LiH₆⁸⁺ as a centred hexagon: a lower bound from the local energy of a combination of Slater functions

An electron moves around these fixed nuclei, with positions (x, y, z) in bohr:
  1: charge 3 at (0, 0, 0)
  2: charge 1 at (1, 0, 0)
  3: charge 1 at (0.5, 0.87, 0)
  4: charge 1 at (−0.5, 0.87, 0)
  5: charge 1 at (−1, 0, 0)
  6: charge 1 at (−0.5, −0.87, 0)
  7: charge 1 at (0.5, −0.87, 0)
E is the ground-state energy. In atomic units, without the constant repulsion between the nuclei, H = −∇²/2 + V, where V is the sum over the nuclei of −(charge)/(distance from the nucleus). Write Δ for ∇².
A variational calculation with many Gaussians gives E ≈ −10.474 (computed). The task is to prove a lower bound without a basis set.

Terms that are alike share a coefficient, and are written as sums:
  Σ is over all the nuclei
  Σ_A is over nucleus 1
  Σ_B is over nuclei 2, 3, 4, 5, 6 and 7
  Σ_K is over the pairs (1, 2), (1, 3), (1, 4), (1, 5), (1, 6) and (1, 7), 1.0 apart
  Σ_L is over the pairs (2, 3), (2, 7), (3, 4), (4, 5), (5, 6) and (6, 7), 1.0 apart
  Σ_T is over the triples (1, 2, 3), (1, 2, 7), (1, 3, 4), (1, 4, 5), (1, 5, 6) and (1, 6, 7)
Inside a sum, a, b and d are the electron's distances from the first, second and third nucleus. So |∇a| = 1 and Δa = 2/a, and c = ∇a·∇b is the cosine of the angle between the directions to the two nuclei. Also r² = x² + y² + z².

For a positive function P, which may have cusps but no kink across a surface, the local energy of φ = P is
  W = Hφ/φ = V − ΔP/(2P).
For any state ψ, integration by parts gives ⟨ψ|H − W|ψ⟩ = ∫|∇ψ − ψ∇φ/φ|²/2 ≥ 0, so E ≥ inf W (Barta's inequality). If P is a linear combination of fixed functions, W ≥ a given bound is one linear constraint on the coefficients for each point, so the best bound comes from linear programs, and needs no integrals. Only a few constraints are active. Adding a multiple of f to P changes W at the rate ((V − W)f − Δf/2)/P. The sum of these rates, weighted by the active constraints' Lagrange multipliers, is the rate at which the best bound starts to change, so it gives the coefficient's sign. The exception is an f that outgrows P far away, as a negative coefficient would then make P negative. Limits are for ε → 0⁺. Where W diverges, the constraint is that its leading coefficient is not negative, and the rates are those of that coefficient. The rates use the printed coefficients. Multipliers and optimized values are only computed. The multipliers add up to 1, apart from those where W diverges, and negligible ones are left out. “Proved” means that P > 0 and W ≥ the bound were verified for all configurations by interval arithmetic on boxes, with 1/r as a coordinate far away, and with each pole bounded through its coefficient. Proved bounds are rounded down, and the gaps and their percentages come from the bounds and E as printed.

Far away, W tends to −k²/2 if P falls off as exp(−kr), so the bound can only approach E if k ≤ √(−2E) ≈ 4.58. Start with equal orbitals on all the nuclei, P = Σ(exp(−4.1a)). At a nucleus, W has a pole with coefficient 4.1/P minus the charge. For one nucleus of each kind:
  nucleus 1: P ≈ 1.099, coefficient 0.731
  nucleus 2: P ≈ 1.051, coefficient 2.901
No pole is negative, and E ≥ −14 is proved, which leaves a gap of 3.5 to the computed E. W is lowest at (0, 0.42, 0), 0.42 from nucleus 1, which is constraint (1).

Each new term comes from a scan of simple ones, with exponents and constants sized from the variational calculation. Every candidate in turn is added, with all the coefficients roughly optimized, and is set aside if that fails or makes them very large. One of the rest is picked by how close its bound comes to the computed E, with a penalty for a long formula. The other candidates shown are sampled afterwards, favouring those that gain, but leaving out any that beat it or nearly tie. Pairs of the candidates shown are tried too, though some may be skipped. A pair is kept only if it looks clearly better than those tried that include the term picked and have no tiny coefficient. The search also tries dropping a term that it added earlier. These tries are reported only when they are adopted.

Round 1. About 70 candidates are tried for a term βf, including these:
  f = Σ_L(exp(−4.1a − 2.05b) + exp(−2.05a − 4.1b)), Δf = Σ_L((−8.2/a − 4.1/b + 4.2025(5 + 4c)) exp(−4.1a − 2.05b) + (−4.1/a − 8.2/b + 4.2025(5 + 4c)) exp(−2.05a − 4.1b)).
  f = Σ_A(a³ exp(−4.1a)), Δf = Σ_A((12a − 32.8a² + 16.81a³) exp(−4.1a)). It outgrows P far away, so β ≥ 0.
  f = Σ_B(exp(−4.1a)/(1 + a)), Δf = Σ_B((−8.2/(a(1 + a)) + 16.81/(1 + a) − 2/(a(1 + a)²) + 8.2/(1 + a)² + 2/(1 + a)³) exp(−4.1a)).
  f = Σ_K(exp(−3.28a − 0.82b)), Δf = Σ_K((−6.56/a − 1.64/b + 0.6724(17 + 8c)) exp(−3.28a − 0.82b)).
  f = Σ_L((a − b) exp(−4.1a) + (b − a) exp(−4.1b)), Δf = Σ_L((2/a − 8.2(a − b)/a − 2/b + 8.2(c − 1) + 16.81(a − b)) exp(−4.1a) + (−2/a + 2/b − 8.2(b − a)/b + 8.2(c − 1) + 16.81(b − a)) exp(−4.1b)).
With all the coefficients optimized again:
  f | rate at (1) | best β | bound
  Σ_L(exp(−4.1a − 2.05b) + exp(−2.05a − 4.1b)) | −0.41 | −0.58 | −13.8
  Σ_A(a³ exp(−4.1a)) | −0.11 | no gain (meaning under about 1% of what is left to gain)
  Σ_B(exp(−4.1a)/(1 + a)) | −1.1 | −0.75 | −13.0
  Σ_K(exp(−3.28a − 0.82b)) | 6.8 | 4.7 | −11.6
  Σ_L((a − b) exp(−4.1a) + (b − a) exp(−4.1b)) | 2.9 | 0.37 | −13.0
Keep Σ_K(exp(−3.28a − 0.82b)), so that P = Σ(exp(−4.1a)) + β Σ_K(exp(−3.28a − 0.82b)).
With β = 5, E ≥ −11.59 is proved, which leaves a gap of 1.1.
At the optimum, the active constraint is:
  (1) (0.66, 0.38, 0), 0.51 from nucleus 2: multiplier 1

Round 2. About 70 candidates are tried for a term γf, including these:
  f = Σ_K((a − b) exp(−4.1a)), Δf = Σ_K((2/a − 8.2(a − b)/a − 2/b + 8.2(c − 1) + 16.81(a − b)) exp(−4.1a)).
  f = exp(−6√(0.2 + r²)), Δf = (36r²/(0.2 + r²) + 6r²/((0.2 + r²)√(0.2 + r²)) − 18/√(0.2 + r²)) exp(−6√(0.2 + r²)).
  f = Σ_K((a + b) exp(−2.05a − 2.05b)), Δf = Σ_K((2/a − 4.1(a + b)/a + 2/b − 4.1(a + b)/b − 8.2(1 + c) + 8.405(1 + c)(a + b)) exp(−2.05a − 2.05b)). It outgrows P far away, so γ ≥ 0.
  f = Σ_K((a − b)² exp(−2.05a − 2.05b)), Δf = Σ_K((4(a − b)/a − 4.1(a − b)²/a − 4(a − b)/b − 4.1(a − b)²/b + 4(1 − c) + 8.405(1 + c)(a − b)²) exp(−2.05a − 2.05b)).
  f = Σ_B(a² exp(−4.1a)), Δf = Σ_B((6 − 24.6a + 16.81a²) exp(−4.1a)). It outgrows P far away, so γ ≥ 0.
With all the coefficients optimized again:
  f | rate at (1) | best γ | bound
  Σ_K((a − b) exp(−4.1a)) | 0.56 | 0.31 | −11.38
  exp(−6√(0.2 + r²)) | −0.018 | −21 | −11.30
  Σ_K((a + b) exp(−2.05a − 2.05b)) | 0.62 | 7.3 | −10.76
  Σ_K((a − b)² exp(−2.05a − 2.05b)) | −0.23 | −3.0 | −11.19
  Σ_B(a² exp(−4.1a)) | 0.25 | 3.9 | −11.12
Keep Σ_K((a + b) exp(−2.05a − 2.05b)), so that P = Σ(exp(−4.1a)) + β Σ_K(exp(−3.28a − 0.82b)) + γ Σ_K((a + b) exp(−2.05a − 2.05b)).
With γ = 7 and β = 16, E ≥ −10.76 is proved, which leaves a gap of 0.29.
At the optimum, the active constraints are:
  (1) (0, 0, 0.33), 0.33 from nucleus 1: multiplier 0.88
  (2) (0.74, 0, 0), 0.26 from nucleus 2: multiplier 0.12

Round 3. About 70 candidates are tried for a term δf, including these:
  f = Σ_T(abd exp(−1.4a − 1.4b − 1.4d)).
  f = z² exp(−4.1√(0.2 + r²))/(0.2 + r²), Δf = (2/(0.2 + r²) − 28.7z²/((0.2 + r²)√(0.2 + r²)) − 14z²/(0.2 + r²)² + 16.81r²z²/(0.2 + r²)² + 20.5r²z²/((0.2 + r²)²√(0.2 + r²)) + 8r²z²/(0.2 + r²)³) exp(−4.1√(0.2 + r²)).
  f = Σ_K((a − b) exp(−4.1a)).
  f = Σ_K(ab exp(−3a − 3b)), Δf = Σ_K((2a/b + 2b/a − 6a(2 + c) − 6b(2 + c) + 2c + 18ab(1 + c)) exp(−3a − 3b)).
  f = z² exp(−4.1√(0.5 + r²))/(0.5 + r²), Δf = (2/(0.5 + r²) − 28.7z²/((0.5 + r²)√(0.5 + r²)) − 14z²/(0.5 + r²)² + 16.81r²z²/(0.5 + r²)² + 20.5r²z²/((0.5 + r²)²√(0.5 + r²)) + 8r²z²/(0.5 + r²)³) exp(−4.1√(0.5 + r²)).
  f = exp(−6√(0.5 + r²)), Δf = (36r²/(0.5 + r²) + 6r²/((0.5 + r²)√(0.5 + r²)) − 18/√(0.5 + r²)) exp(−6√(0.5 + r²)).
  f = Σ_L(exp(−2.05a − 2.05b)), Δf = Σ_L((−4.1/a − 4.1/b + 8.405(1 + c)) exp(−2.05a − 2.05b)).
With all the coefficients optimized again:
  f | rates at (1), (2) | weighted sum | best δ | bound
  Σ_T(abd exp(−1.4a − 1.4b − 1.4d)) | −0.016, −0.015 | −0.016 | −0.23 | −10.754
  z² exp(−4.1√(0.2 + r²))/(0.2 + r²) | 0.044, −0.0062 | 0.038 | 2.3 | −10.701
  Σ_K((a − b) exp(−4.1a)) | 0.065, 0.20 | 0.081 | 0.26 | −10.735
  Σ_K(ab exp(−3a − 3b)) | 0.0015, 0.0034 | 0.0017 | 15 | −10.718
  z² exp(−4.1√(0.5 + r²))/(0.5 + r²) | 0.0049, −0.0023 | 0.0040 | 9.0 | −10.735
  exp(−6√(0.5 + r²)) | 0.0019, −0.0012 | 0.0015 | 28 | −10.714
  Σ_L(exp(−2.05a − 2.05b)) | −0.030, 0.16 | −0.0072 | no gain
Keep z² exp(−4.1√(0.2 + r²))/(0.2 + r²), so that P = Σ(exp(−4.1a)) + β Σ_K(exp(−3.28a − 0.82b)) + γ Σ_K((a + b) exp(−2.05a − 2.05b)) + δz² exp(−4.1√(0.2 + r²))/(0.2 + r²).
With δ = 2, γ = 6 and β = 12.7, E ≥ −10.71 is proved, which leaves a gap of 0.24.
At the optimum, the active constraints are:
  (1) (0.65, 0, 0), 0.35 from nucleus 2: multiplier 0.61
  (2) (0, 0, 0.2), 0.20 from nucleus 1: multiplier 0.39

Round 4. So far k = 4.1. Try other values in P = Σ(exp(−ka)) + β Σ_K(exp(−0.8ka − 0.2kb)) + γ Σ_K((a + b) exp(−0.5ka − 0.5kb)) + δz² exp(−k√(0.2 + r²))/(0.2 + r²), optimizing the coefficients for each:
  k = 3.2: −91.260
  k = 3.6: −12.027
  k = 3.9: set aside (meaning that the optimization failed, or made a coefficient far larger)
  k = 4.1: −10.701
  k = 4.3: set aside
  k = 4.5: set aside
So k stays at 4.1.

Round 5. About 70 candidates are tried for a term ηf, including these:
  f = Σ_K(a exp(−4.1b)), Δf = Σ_K((2/a − 8.2a/b + 16.81a − 8.2c) exp(−4.1b)).
  f = Σ_L((a² − b²) exp(−6a) + (b² − a²) exp(−6b)), Δf = Σ_L((−36a + 12b²/a + 36a² − 36b² + 24bc) exp(−6a) + (12a²/b − 36b − 36a² + 24ac + 36b²) exp(−6b)).
  f = Σ_K((a − b)² exp(−2.05a − 2.05b)).
  f = Σ_K(exp(−2.05a − 2.05b)), Δf = Σ_K((−4.1/a − 4.1/b + 8.405(1 + c)) exp(−2.05a − 2.05b)).
  f = Σ_L(exp(−2.05a − 2.05b)).
  f = Σ_K((a² − b²) exp(−6a)), Δf = Σ_K((−36a + 12b²/a + 36a² − 36b² + 24bc) exp(−6a)).
With all the coefficients optimized again:
  f | rates at (1), (2) | weighted sum | best η | bound
  Σ_K(a exp(−4.1b)) | −0.19, −0.030 | −0.13 | −0.62 | −10.614
  Σ_L((a² − b²) exp(−6a) + (b² − a²) exp(−6b)) | 0.31, 0.0072 | 0.19 | 0.18 | −10.666
  Σ_K((a − b)² exp(−2.05a − 2.05b)) | −0.083, 0.069 | −0.024 | −2.1 | −10.628
  Σ_K(exp(−2.05a − 2.05b)) | 0.13, −0.068 | 0.053 | 18 | −10.550
  Σ_L(exp(−2.05a − 2.05b)) | 0.077, −0.054 | 0.026 | 6.1 | −10.654
  Σ_K((a² − b²) exp(−6a)) | 0.19, −0.16 | 0.054 | 0.077 | −10.697
Keep Σ_K(exp(−2.05a − 2.05b)), so that P = Σ(exp(−4.1a)) + β Σ_K(exp(−3.28a − 0.82b)) + γ Σ_K((a + b) exp(−2.05a − 2.05b)) + δz² exp(−4.1√(0.2 + r²))/(0.2 + r²) + η Σ_K(exp(−2.05a − 2.05b)).
With η = 20, δ = 34, γ = 12.8 and β = 58, E ≥ −10.551 is proved, which leaves a gap of 0.077.
At the optimum, the active constraints are:
  (1) (0.71, 0.4, 0), 0.49 from nucleus 2: multiplier 0.52
  (2) (0, 0, 0.18), 0.18 from nucleus 1: multiplier 0.48

Round 6. About 70 candidates are tried for a term ζf, including these:
  f = Σ_A(a exp(−6a)), Δf = Σ_A((2/a − 24 + 36a) exp(−6a)).
  f = Σ_K(exp(−2.05a − 2.05b)/(a + b)), Δf = Σ_K((−4.1/(a(a + b)) − 4.1/(b(a + b)) + 8.405(1 + c)/(a + b) − 2/(a(a + b)²) − 2/(b(a + b)²) + 8.2(1 + c)/(a + b)² + 4(1 + c)/(a + b)³) exp(−2.05a − 2.05b)).
  f = Σ_A(a exp(−15a)), Δf = Σ_A((2/a − 60 + 225a) exp(−15a)).
  f = Σ_A(a² exp(−4.1a)), Δf = Σ_A((6 − 24.6a + 16.81a²) exp(−4.1a)). It outgrows P far away, so ζ ≥ 0.
  f = Σ_A(exp(−15a)), Δf = Σ_A((225 − 30/a) exp(−15a)).
With all the coefficients optimized again:
  f | rates at (1), (2) | weighted sum | best ζ | bound
  Σ_A(a exp(−6a)) | −0.0016, 0.0034 | 0.0008 | 8.3 | −10.543
  Σ_K(exp(−2.05a − 2.05b)/(a + b)) | 0.0040, −0.016 | −0.0056 | −5.9 | −10.533
  Σ_A(a exp(−15a)) | −0.000018, 0.0013 | 0.00061 | 4.1 | −10.549
  Σ_A(a² exp(−4.1a)) | 0.0033, −0.0067 | −0.0015 | no gain
  Σ_A(exp(−15a)) | −0.000027, −0.027 | −0.013 | −0.76 | −10.540
Keep Σ_K(exp(−2.05a − 2.05b)/(a + b)), so that P = Σ(exp(−4.1a)) + β Σ_K(exp(−3.28a − 0.82b)) + γ Σ_K((a + b) exp(−2.05a − 2.05b)) + δz² exp(−4.1√(0.2 + r²))/(0.2 + r²) + η Σ_K(exp(−2.05a − 2.05b)) + ζ Σ_K(exp(−2.05a − 2.05b)/(a + b)).
With ζ = −6, η = 25, δ = 23, γ = 7.8 and β = 47.7, E ≥ −10.536 is proved, which leaves a gap of 0.062.

In all, P = Σ(exp(−4.1a)) + 47.7 Σ_K(exp(−3.28a − 0.82b)) + 7.8 Σ_K((a + b) exp(−2.05a − 2.05b)) + 23z² exp(−4.1√(0.2 + r²))/(0.2 + r²) + 25 Σ_K(exp(−2.05a − 2.05b)) − 6 Σ_K(exp(−2.05a − 2.05b)/(a + b))
gives E ≥ −10.536. The gap is 0.59% of the binding energy, −E.